Using the spin of an open shell in a 2-RDM bound: 7 electrons in 6 orbitals of V(CO)₄ with its C8–O9 bond stretched to 1.85 Å

V(CO)₄, tetrahedral at the metal, with its C8–O9 bond stretched from 1.15 to 1.85 Å. Bond lengths in Å: C4–O5 1.15. We keep 7 electrons in 6 atom-centred combinations of ROHF/6-31G orbitals of the doublet, and freeze the other 72. They are 1 = p(C4), 2 = p(O5), 3 = p(O9), 4 = d(V), 5 = p(C8), 6 = d′(V).

H = Σ h_pq E_pq + ½ Σ (pq|rs)(E_pq E_rs − δ_qr E_ps), where E_pq = a_p†a_q + b_p†b_q, and a and b annihilate up and down electrons. Our bounds are for this finite model, defined by these rounded integrals, with h_pq = h_qp, (pq|rs) = (qp|rs) = (rs|pq) and all others zero. Repulsion integrals under 2 were replaced by their mean field. All energies are in millihartree.
h11 = −1753, h22 = −1966, h33 = −1857, h44 = −1778, h55 = −1640, h66 = −1729, h12 = −169, h13 = 1, h14 = −35, h16 = 31, h23 = −2, h24 = −2, h25 = 1, h26 = −7, h34 = −2, h35 = −35, h36 = −3, h45 = 41, h46 = −16, h56 = 58
(11|11) = 620, (11|22) = 371, (11|33) = 111, (11|44) = 268, (11|55) = 172, (11|66) = 274, (22|22) = 831, (22|33) = 94, (22|44) = 170, (22|55) = 129, (22|66) = 171, (33|33) = 773, (33|44) = 133, (33|55) = 254, (33|66) = 141, (44|44) = 539, (44|55) = 245, (44|66) = 563, (55|55) = 542, (55|66) = 270, (66|66) = 693
(12|12) = 5, (14|14) = 4, (16|16) = 2, (45|45) = 2, (46|46) = 21, (56|56) = 5
(11|13) = 2, (11|14) = −13, (11|15) = −11, (11|16) = 4, (11|24) = 2, (11|35) = −2, (11|45) = 4, (11|46) = −6, (11|56) = 4, (22|12) = −8, (22|14) = −8, (22|15) = −6, (22|16) = 3, (22|24) = 12, (22|25) = 4, (22|45) = 2, (22|46) = −3, (33|35) = −3, (33|36) = −2, (33|45) = −4, (33|46) = 2, (44|12) = −8, (44|14) = −15, (44|16) = 5, (44|24) = 6, (44|26) = −3, (44|35) = −4, (44|36) = −2, (44|45) = 6, (44|46) = 2, (44|56) = 21, (55|12) = −3, (55|14) = −3, (55|15) = −4, (55|16) = −2, (55|25) = 3, (55|35) = −3, (55|45) = −13, (55|46) = 7, (55|56) = 4, (66|12) = −9, (66|14) = −19, (66|16) = 8, (66|24) = 8, (66|26) = −4, (66|35) = −4, (66|36) = −3, (66|45) = 6, (66|46) = 3, (66|56) = 29
(14|56) = −2

How cheaply can we narrow the window on the energy E of the lowest doublet, and how much comes from its spin alone? The variational 2-RDM (two-electron reduced density matrix) lower bound, or bootstrap, is a semidefinite program. Its unknowns are the one- and two-body moments (expectation values), and it minimizes ⟨H⟩ under conditions that the true state meets. The moments that it finds, the minimizer, need not be those of any state. They can be taken real, and averaged over spin rotations. For an open shell, averaging over rotations makes the program smaller but the bound weaker. We start with the sum rules ⟨N⟩ = 7, ⟨E_pq N⟩ = 7⟨E_pq⟩ and ⟨S²⟩ = ¾, and with ⟨O†O⟩ ≥ 0 for every O that removes two electrons (the P condition), adds two (Q) or moves one (G). Our plan from the start is to take the state with Sz = S in place of the average over rotations. In the first step we compare that with some cheap conditions, and then we set a target for the gap. At each later step we try further conditions, going on to larger ones, up to a limit, if none gains much. We shortlist them by their results, and from that list keep the cheapest that meets the target, or else the cheapest that gains at least nine tenths as much as the best.

For orbital 1, say, α1 = a1†a1, β1 = b1†b1, α1′ = 1 − α1, n1 = E11, m1 = 2 − n1, q1 = n1 − 1, S1 is its spin, and s1 projects on single occupation. A configuration lists the number of electrons in each orbital. The upper bound comes from a trial state, here the lowest doublet eigenvector, at −8241.627. Its main configurations, with their weights rounded down, are 112210 33.2%, 022210 30.2%, 122110 7.3%, 112111 3.7%, 212110 3.2%, 022111 3.2%. Numbers are computed in floating point unless they are called proved. Proved bounds are rounded outwards. Unproved energies and gains can be off by 1 in their last digit, as we round them so that they add up. Working uses the printed numbers, an expectation value given without working uses the unrounded moments, and a 0 may be a small number rounded.

Step 1. P, Q and G give −8246.797, which leaves a gap of 5.170. We show a few of the moments, rounded, in units of 10⁻⁴. We mostly pick ones that differ a lot from the trial state's, or that a test below depends on.
moment | meaning | trial state | minimizer
m4 | holes in d(V) | 2554 | 2963
q1 | excess electrons in p(C4) | −3192 | −2994
s1 | p(C4) singly occupied | 5358 | 5547
S1·S4 | spin correlation of p(C4) and d(V) | −647 | −829
S2·S5 | spin correlation of p(O5) and p(C8) | 128 | 235
E14 | an electron from d(V) to p(C4) | 3967 | 4125
E65 | an electron from p(C8) to d′(V) | −3376 | −3565
Against the trial state, the minimizer changes the terms of H that move no electrons by −0.09. Among the others, it saves most on moving an electron from p(C8) to d′(V) (−3.16), then an electron from d(V) to p(C4) (−2.96), then an electron from d(V) to p(C8) (−1.22).

To find the numbered tests, we scan thousands of simple inequalities and equations at the minimizer, and pick a few that it breaks, favouring short ones with a large estimated gain.

(1) X = q1 + q2, the electrons in p(C4) and p(O5) less 2, takes integer values, so X² ≥ X.
⟨X⟩ = ⟨q1 + q2⟩ = −2994 + 4688 = 1694
⟨X²⟩ = ⟨2 − s1 − s2 + 2 q1q2⟩ = 20000 − 5547 − 4845 + 2(−3989) = 1630
⟨½X(X − 1)⟩ = ½(1630) − ½(1694) = −32, which is impossible. The trial state gives 17.1. Mixing in 32/49.1 ≈ 65% of the trial state would repair it, so alone it can close at most that much of the gap.

Erdahl's T1 condition is ⟨O†O + OO†⟩ ≥ 0 for any sum O of products of three annihilators. The three-body terms cancel. T2 is like T1, but for products of a creator followed by two annihilators. T2′ extends T2 by letting each of its two squares add its own single annihilators, on any of the same orbitals, to O. Three sets in braces give the orbitals for each of O's three factors. Doublet or quartet limits O to that spin. We can ask that a few orbitals have a positive reduced density matrix, with only the electron numbers and spins that the other orbitals can complete. Its higher moments are new unknowns, shared with any other condition on those orbitals.
A condition's cost is its number of Lagrange multipliers: one for an equation or inequality, and r(r + 1)/2 for each spin block with r rows, which makes 2034 for P, Q and G. Its least eigenvalue is that of its matrix at the current minimizer, in the moments' units, with a row for each distinct product of operators. Its gain is the rise in the bound when we add it and solve again. A density matrix has a row for each allowed state. Higher moments are chosen to make the least eigenvalue as large as possible, even where kept conditions share them.
Instead of averaging over rotations, we can take the member |ψ⟩ of the multiplet with Sz = S. Its up and down moments are then separate unknowns, the sum rules say that N↑ − 4, N↓ − 3 and S₊ = Σ a_p†b_p annihilate it, and each block has one change in Sz instead of one spin.
To search for good orbitals for a type of condition, we estimate the gains of many choices, solve with up to three of the most promising, and list the best. Other candidates may just take the orbitals of a numbered test. In all we solve with 8 conditions, and list 6.
condition | cost | least eigenvalue | gain
(1) alone | 1 | – | 0.313
density matrix of {1,2,4} | 104 | −4.6 | 1.047
T2′ on {1,2,4}†{2,4}{2,4} | 177 | −6.5 | 0.019
quartet T1 | 210 | −43 | 0.493
T2 on {1,2,4,5}†{1,2}{1,2,4} | 606 | −36 | 0.172
P, Q and G for Sz = S | 5772 | – | 3.207
Taking Sz = S gains most in this table, but we put a low cap on the others' cost. Adding all of T1 instead would gain 3.792 at a cost of 2695. As planned, we take Sz = S from now on, and the gap falls to 1.963. We set a target of 0.3.

Step 2.
moment | meaning | trial state | minimizer
s1 | p(C4) singly occupied | 5358 | 5458
α2 − β2 | spin density of p(O5) | 386 | 465
α5 − β5 | spin density of p(C8) | 7291 | 7242
S1·S4 | spin correlation of p(C4) and d(V) | −647 | −740
E14 | an electron from d(V) to p(C4) | 3967 | 4055

The negative eigenvalues of the whole T1 matrix, over spin orbitals, add up to −680 in those units, with most weight on products of the orbitals 124 (9%), 146 (7%), 456 (7%) and 112 (7%). Those of T2 add up to −3221, led by 4†12 (4%), 1†12 (3%), 5†46 (3%) and 4†25 (3%).

(2) In a doublet, the spins of d(V) and p(C8) are correlated equally along every axis, since 3 S4z S5z − S4·S5 has spin 2, which can't couple ½ to ½.
⟨3 S4z S5z − S4·S5⟩ = ⟨−½ α4′α5 + ½ β4′α5 + ½ α4′β5 + a4†b5†b4a5 − ½ β4′β5⟩ = −½(921) + ½(874) + ½(113) + 381 − ½(853) = −12.5, which is impossible.

(3) X = β1 + β2 + α4′ − 1 takes integer values, so X(X − 1) ≥ 0.
⟨½X(X − 1)⟩ = ⟨1 − β1 − β2 − α4′ + β1β2 + β1α4′ + β2α4′⟩ = 10000 − 3316 − 7120 − 1101 + 450 + 339 + 741 = −7, which is impossible. The trial state gives 15.7. So alone it can close at most 7/22.7 ≈ 31% of the gap.

(4) This tests the amplitude for moving an electron from p(C4) to p(O5) with the T1 operators u = a1b1b2, v = b1a2b2 and w = a1b1b4, writing (u,v) for ⟨u†v + vu†⟩.
(u,u) = ⟨α1β1β2 + α1′β1′β2′⟩ = ⟨1 − α1 − β1 − β2 + α1β1 + α1β2 + β1β2⟩ = 10000 − 3589 − 3316 − 7120 + 724 + 2966 + 450 = 115
(v,v) = ⟨β1α2β2 + β1′α2′β2′⟩ = ⟨1 − β1 − α2 − β2 + β1α2 + β1β2 + α2β2⟩ = 10000 − 3316 − 7585 − 7120 + 2932 + 450 + 4951 = 312
(w,w) = ⟨α1β1β4 + α1′β1′β4′⟩ = ⟨β4′ + α1β1 − α1β4′ − β1β4′⟩ = 1571 + 724 − 554 − 880 = 861
(u,v) = ⟨a2†a1 − a2†a1β1 − a2†a1β2⟩ = 3736 − 954 − 2991 = −209
(u,w) = ⟨−b2†b4 + b2†b4α1 + b2†b4β1⟩ = −(−924) + (−151) + (−999) = −226
(v,w) = ⟨−a2†b2†b4a1⟩ = 261
For O = 8u + 4v + w, (O,O) = 64(115) + 16(312) + 861 + 64(−209) + 16(−226) + 8(261) = −1691, which is impossible. The trial state gives 428.

Braces limit O to some orbitals. Spin-resolved P, Q and G count only the part of O|ψ⟩ whose spin equals its Sz = M ≥ 0. With O′ = [S₊, O] and O″ = [S₊, O′], its squared norm is ⟨O†O⟩ − ⟨O′†O′⟩/(2M + 2) + ⟨O″†O″⟩/(2(2M + 2)(2M + 3)). The quadrupole sum rules say that all two-body operators of spin 2 have zero expectation in a doublet. A triangle inequality says that the probabilities of an occupation pattern on three spin orbitals and of its opposite have a nonnegative sum.
We solve with 12 conditions, and list 11.
condition | cost | least eigenvalue | gain
(3) alone | 1 | – | 0.009
(3) for every choice of orbitals | 60 | – | 0.009
T1 on {1,2,4} | 92 | −25 | 0.582
quadrupole sum rules | 120 | – | 0.164
T1 on {1,2}{1,6}{2,4} | 292 | −28 | 0.676
T2 on {1,2,4,6}†{1,2}{1,2} | 440 | −14 | 0.051
density matrices of {1,2,4}, {1,2,5} and {4,5,6} | 654 | – | 1.043
spin-resolved P | 786 | −24 | 0.085
spin-resolved Q | 786 | −31 | 0.061
all triangle inequalities | 880 | −7.0 | 0.009
spin-resolved G | 3294 | −53 | 0.386
We keep the density matrices of {1,2,4}, {1,2,5} and {4,5,6}, and the gap falls to 0.920.

Step 3.
moment | meaning | trial state | minimizer
α2 − β2 | spin density of p(O5) | 386 | 437
α5 − β5 | spin density of p(C8) | 7291 | 7208
S1·S5 | spin correlation of p(C4) and p(C8) | 61 | 37
E61 | an electron from p(C4) to d′(V) | −601 | −670
E14E61 | electrons from d(V) to p(C4) and from p(C4) to d′(V) | −593 | −680

The negative eigenvalues of T1 add up to −322, led by 456 (8%), 146 (8%), 124 (8%) and 246 (6%). Those of T2 add up to −1496, led by 5†46 (4%), 1†46 (3%), 4†45 (3%) and 2†46 (2%).

(5) In a doublet, the spins of d(V) and d′(V) are correlated equally along every axis, since S4·S6 − 3 S4z S6z has spin 2, which can't couple ½ to ½.
⟨S4·S6 − 3 S4z S6z⟩ = ⟨½ α4′α6 − ½ β4′α6 − ½ α4′β6 − a4†b6†b4a6 + ½ β4′β6⟩ = ½(302) − ½(714) − ½(83) − (−83) + ½(307) = −11, which is impossible.

(6) This tests the amplitude for moving an electron from d(V) to d′(V) with the T1 operators u = b1b2b4, v = b1b2b6 and w = b1b4b5.
(u,u) = ⟨β1β2β4 + β1′β2′β4′⟩ = ⟨β4′ + β1β2 − β1β4′ − β2β4′⟩ = 1
(v,v) = ⟨β1β2β6 + β1′β2′β6′⟩ = ⟨1 − β1 − β2 − β6 + β1β2 + β1β6 + β2β6⟩ = 7
(w,w) = ⟨β1β4β5 + β1′β4′β5′⟩ = ⟨β4′ − β1β4′ + β1β5 − β4′β5⟩ = 270
(u,v) = ⟨−b6†b4 + b6†b4β1 + b6†b4β2⟩ = 5
(u,w) = ⟨−b5†b2β1 + b5†b2β4′⟩ = 4
(v,w) = ⟨b2†b6†b5b4⟩ = −11
For O = 20u − 12v − w, (O,O) = 400(1) + 144(7) + 270 − 480(5) − 40(4) + 24(−11) = −1146, which is impossible. The trial state gives 91.

We solve with 21 conditions, and list 12. From a long list like this one we also drop some at random, but never the best of all.
condition | cost | least eigenvalue | gain
(6) with any coefficients | 6 | −2.4 | 0.006
T1 on {2}{1,2}{1,4,6} | 116 | −4.3 | 0.046
quadrupole sum rules | 120 | – | 0.127
T2′ on {1,2} | 216 | 2.0 | 0.000
T1 on {1,2}{1,6}{2,4} | 292 | −5.9 | 0.072
T1 on {1,2,4,6} | 620 | −9.0 | 0.139
T2 on {1,2,4,5,6}†{1,2}{1,2} | 680 | −1.2 | 0.000
spin-resolved P | 786 | −7.2 | 0.027
spin-resolved Q | 786 | −20 | 0.051
density matrices of {1,2,3}, {1,2,6}, {1,3,4} and {1,3,5} | 872 | – | 0.050
T1 on {1,2,4,5,6} | 2660 | −23 | 0.429
spin-resolved G | 3294 | −29 | 0.186
The last addition has cut the gain of T1 on {1,2}{1,6}{2,4} from 0.676 to 0.072. We keep T1 on {1,2,4,5,6}, and the gap falls to 0.491.

Step 4. The unit is now 10⁻⁵.
moment | meaning | trial state | minimizer
α2 − β2 | spin density of p(O5) | 3856 | 4198
α5 − β5 | spin density of p(C8) | 72913 | 72303
S1·S5 | spin correlation of p(C4) and p(C8) | 607 | 401
S2·S5 | spin correlation of p(O5) and p(C8) | 1281 | 1462
E65 | an electron from p(C8) to d′(V) | −33757 | −34006
Against the trial state, the minimizer changes the terms of H that move no electrons by +0.40. Among the others, it saves most on moving an electron from p(C8) to d′(V) (−0.44), then an electron from d(V) to p(C4) (−0.34), then an electron from p(O9) to p(C8) (−0.32).

The negative eigenvalues of T1 add up to −1177, led by 456 (8%), 446 (7%), 124 (6%) and 455 (6%). Those of T2 add up to −5727, led by 5†46 (4%), 4†12 (3%), 4†45 (2%) and 1†45 (2%).

(7) In a doublet, the spins of p(C8) and d′(V) are correlated equally along every axis, since 3 S5z S6z − S5·S6 has spin 2, which can't couple ½ to ½.
⟨3 S5z S6z − S5·S6⟩ = ⟨½ α5α6 − ½ β5α6 − ½ α5β6 + a5†b6†b5a6 + ½ β5β6⟩ = ½(1647) − ½(6039) − ½(2597) + 3451 + ½(51) = −18, which is impossible.

We solve with 13 conditions, and list 9.
condition | cost | least eigenvalue | gain
quadrupole sum rules | 120 | – | 0.077
spin-resolved Q | 786 | −80 | 0.016
spin-resolved P | 786 | −59 | 0.010
density matrices of {1,2,3}, {1,2,6}, {1,3,4} and {1,3,5} | 872 | – | 0.011
T2′ on {1,2,3} | 1896 | 6.4 | 0.000
T2 on {1,2}†{1,2}{1,2,4,5,6} | 2372 | −7.2 | 0.001
T1 on {1,3,4,5,6} | 2660 | −95 | 0.157
spin-resolved G | 3294 | −170 | 0.072
T2′ on {1,2,3,4,5,6}†{1,2,4}{1,2,4} | 7482 | −24 | 0.019
We keep T1 on {1,3,4,5,6}, and the gap falls to 0.334.

Step 5. The unit is now 10⁻⁴.
moment | meaning | trial state | minimizer
m4 | holes in d(V) | 2554 | 2597
α2 − β2 | spin density of p(O5) | 386 | 413
α5 − β5 | spin density of p(C8) | 7291 | 7245
S1·S5 | spin correlation of p(C4) and p(C8) | 61 | 50
E65 | an electron from p(C8) to d′(V) | −3376 | −3398

The negative eigenvalues of T1 add up to −47, led by 124 (11%), 255 (6%), 456 (6%) and 125 (5%).

(8) In a doublet, the spins of p(C4) and p(C8) are correlated equally along every axis, since S1·S5 − 3 S1z S5z has spin 2, which can't couple ½ to ½.
⟨S1·S5 − 3 S1z S5z⟩ = ⟨−½ α1α5 + ½ β1α5 + ½ α1β5 − a1†b5†b1a5 − ½ β1β5⟩ = −½(2889) + ½(2765) + ½(440) − (−30) − ½(396) = −10, which is impossible.

We solve with 8 conditions, and list 7.
condition | cost | least eigenvalue | gain
quadrupole sum rules | 120 | – | 0.047
spin-resolved P | 786 | −1.1 | 0.002
spin-resolved Q | 786 | −4.8 | 0.010
density matrices of {1,2,3}, {1,2,6}, {1,3,4} and {1,3,5} | 872 | – | 0.012
T1 on {1,2,3,4,5} | 2660 | −2.9 | 0.014
spin-resolved G | 3294 | −11 | 0.047
all of T1 | 8610 | −5.4 | 0.151
We keep the quadrupole sum rules, and the gap falls to 0.287.

That meets the target. All three spin-resolved conditions and the quadrupole sum rules, in place of our additions, would leave 1.350. Leaving out each addition in turn would lose 0.068, 0.205, 0.127 and 0.047. For comparison, P, Q and G for Sz = S would leave 0.228 with all of T1 at a cost of 8610, or 0.011 with all of T2′ at a cost of 109632.

For the conditions that we kept, the Lagrange multipliers write H as a constant plus terms with nonnegative expectation values (a sum-of-squares certificate, too long to print). Rounding them and the trial state, checking in exact arithmetic and rounding the result outwards proves −8241.915 ≤ E ≤ −8241.627.
Evaluating the certificate in the trial state shows where the remaining gap is, rounded so as to add up: 0.008 in P, 0.023 in Q, 0.112 in G, 0.037 in the density matrices of {1,2,4}, {1,2,5} and {4,5,6}, 0.067 in T1 on {1,2,4,5,6} and 0.040 in T1 on {1,3,4,5,6}. The other condition has under 0.001.